The bottom of a frustrated band on an infinite decorated chain of four sites per cell

The operator cᵢ† puts a particle on site i. H is the sum of h over all shifts of the site numbers by multiples of 4. Enclose the lowest one-particle energy E₀ for
  (a) h = (−2c₁†c₂ − c₂†c₄ + 2c₂†c₅ − 2c₃†c₄ − c₃†c₇ − 2c₄†c₅ + 2c₄†c₇ + h.c.)
  (b) h = (−c₁†c₂ − 2c₂†c₄ − 2c₂†c₅ − 2c₃†c₄ − 2c₃†c₇ + c₄†c₅ − 2c₄†c₇ + h.c.) + 2c₁†c₁ + c₃†c₃
  (c) h = (−2c₁†c₂ − c₂†c₄ − c₂†c₅ − 2c₃†c₄ + c₃†c₇ − 2c₄†c₅ + c₄†c₇ + h.c.) + 2c₁†c₁ + c₂†c₂ + c₃†c₃
  (d) h = (2c₁†c₂ − c₂†c₄ + c₂†c₅ + 2c₃†c₄ − c₃†c₇ − c₄†c₅ + c₄†c₇ + h.c.) − c₁†c₁ − c₂†c₂ − c₃†c₃

Bounds are rounded outwards (lower ones down, upper ones up). Percentages come from the rounded numbers as printed.

(a) For amplitudes that gain a phase z = exp(ik) per cell, H becomes
  [0, −2 + 2z⁻¹, 0, −2z⁻¹]
  [−2 + 2z, 0, 0, −1]
  [0, 0, −z − z⁻¹, −2 + 2z⁻¹]
  [−2z, −1, −2 + 2z, 0]
Making every hopping negative can only lower E₀, as replacing ψ by |ψ| shows. The least ratio Hψ/ψ of any positive ψ is then a lower bound (Barta). With all hoppings negative and z = 1, (7, 6, 9, 9) goes to (−42, −37, −54, −56), so E₀ ≥ −56/9 ≥ −6.23.

With the true signs, and x = cos k in [−1, 1], the leading minors of H + 4.4 are
  4.4
  8x + 11.36 ≥ 3.36, least at x = −1
  −16x² + 12.48x + 49.984 ≥ 21.504, least at x = −1
  9.6x² + 74.592x + 67.4496 ≥ 2.4576, least at x = −1
The last is never negative and the others are positive, so by Sylvester's criterion E₀ ≥ −4.4. But det(H + 4.3) = 11.2x² + 70.226x + 51.9901 is −7.0359 at x = −1, so a level lies below −4.3.

Hence −4.4 ≤ E₀ ≤ −4.3, a gap of 2.3% of the upper bound's depth below the spectrum's mean (at 0). Numerically (uncertified) E₀ ≈ −4.3761, so the upper bound has 76% of the slack.

(b) Now H(z) is
  [2, −1 − 2z⁻¹, 0, z⁻¹]
  [−1 − 2z, 0, 0, −2]
  [0, 0, 1 − 2z − 2z⁻¹, −2 − 2z⁻¹]
  [z, −2, −2 − 2z, 0]
With all hoppings negative and z = 1, (2, 3, 6, 5) goes to (−10, −16, −38, −32), so E₀ ≥ −32/5 = −6.4.

With the true signs, the leading minors of H + 6 are
  8
  −4x + 43 ≥ 39, least at x = 1
  16x² − 200x + 301 ≥ 117, least at x = 1
  112x² − 1364x + 1252 ≥ 0, least at x = 1
So E₀ ≥ −6. The determinant reaches 0. The bounds meet, so E₀ = −6.

(c) Now H(z) is
  [2, −2 − z⁻¹, 0, −2z⁻¹]
  [−2 − z, 1, 0, −1]
  [0, 0, 1 + z + z⁻¹, −2 + z⁻¹]
  [−2z, −1, −2 + z, 0]
With all hoppings negative and z = 1, (4, 4, 6, 7) goes to (−18, −15, −27, −30), so E₀ ≥ −9/2 = −4.5.

With the true signs, the leading minors of H + 3.9 are
  5.9
  −4x + 23.91 ≥ 19.91, least at x = 1
  −8x² + 28.22x + 117.159 ≥ 80.939, least at x = −1
  −63.2x² + 127.498x + 192.8201 ≥ 2.1221, least at x = −1
So E₀ ≥ −3.9. But det(H + 3.8) = −62.4x² + 115.584x + 163.2016 is −14.7824 at x = −1, so a level lies below −3.8.

Hence −3.9 ≤ E₀ ≤ −3.8, a gap of 2.1% of the upper bound's depth below the spectrum's mean (at 1). Numerically E₀ ≈ −3.8880, so the upper bound has 88% of the slack.

(d) Now H(z) is
  [−1, 2 + z⁻¹, 0, −z⁻¹]
  [2 + z, −1, 0, −1]
  [0, 0, −1 − z − z⁻¹, 2 + z⁻¹]
  [−z, −1, 2 + z, 0]
With all hoppings negative and z = 1, (3, 3, 5, 4) goes to (−16, −16, −27, −21), so E₀ ≥ −27/5 = −5.4.

With the true signs, the leading minors of H + 5 are
  4
  −4x + 11 ≥ 7, least at x = 1
  8x² − 38x + 44 ≥ 14, least at x = 1
  48x² − 186x + 141 ≥ 3, least at x = 1
So E₀ ≥ −5. But det(H + 4.9) = 47.2x² − 170.138x + 121.4431 is −1.4949 at x = 1, so a level lies below −4.9.

Hence −5 ≤ E₀ ≤ −4.9, a gap of 2.4% of the upper bound's depth below the spectrum's mean (at −3/4). Numerically E₀ ≈ −4.9363, so the lower bound has 64% of the slack.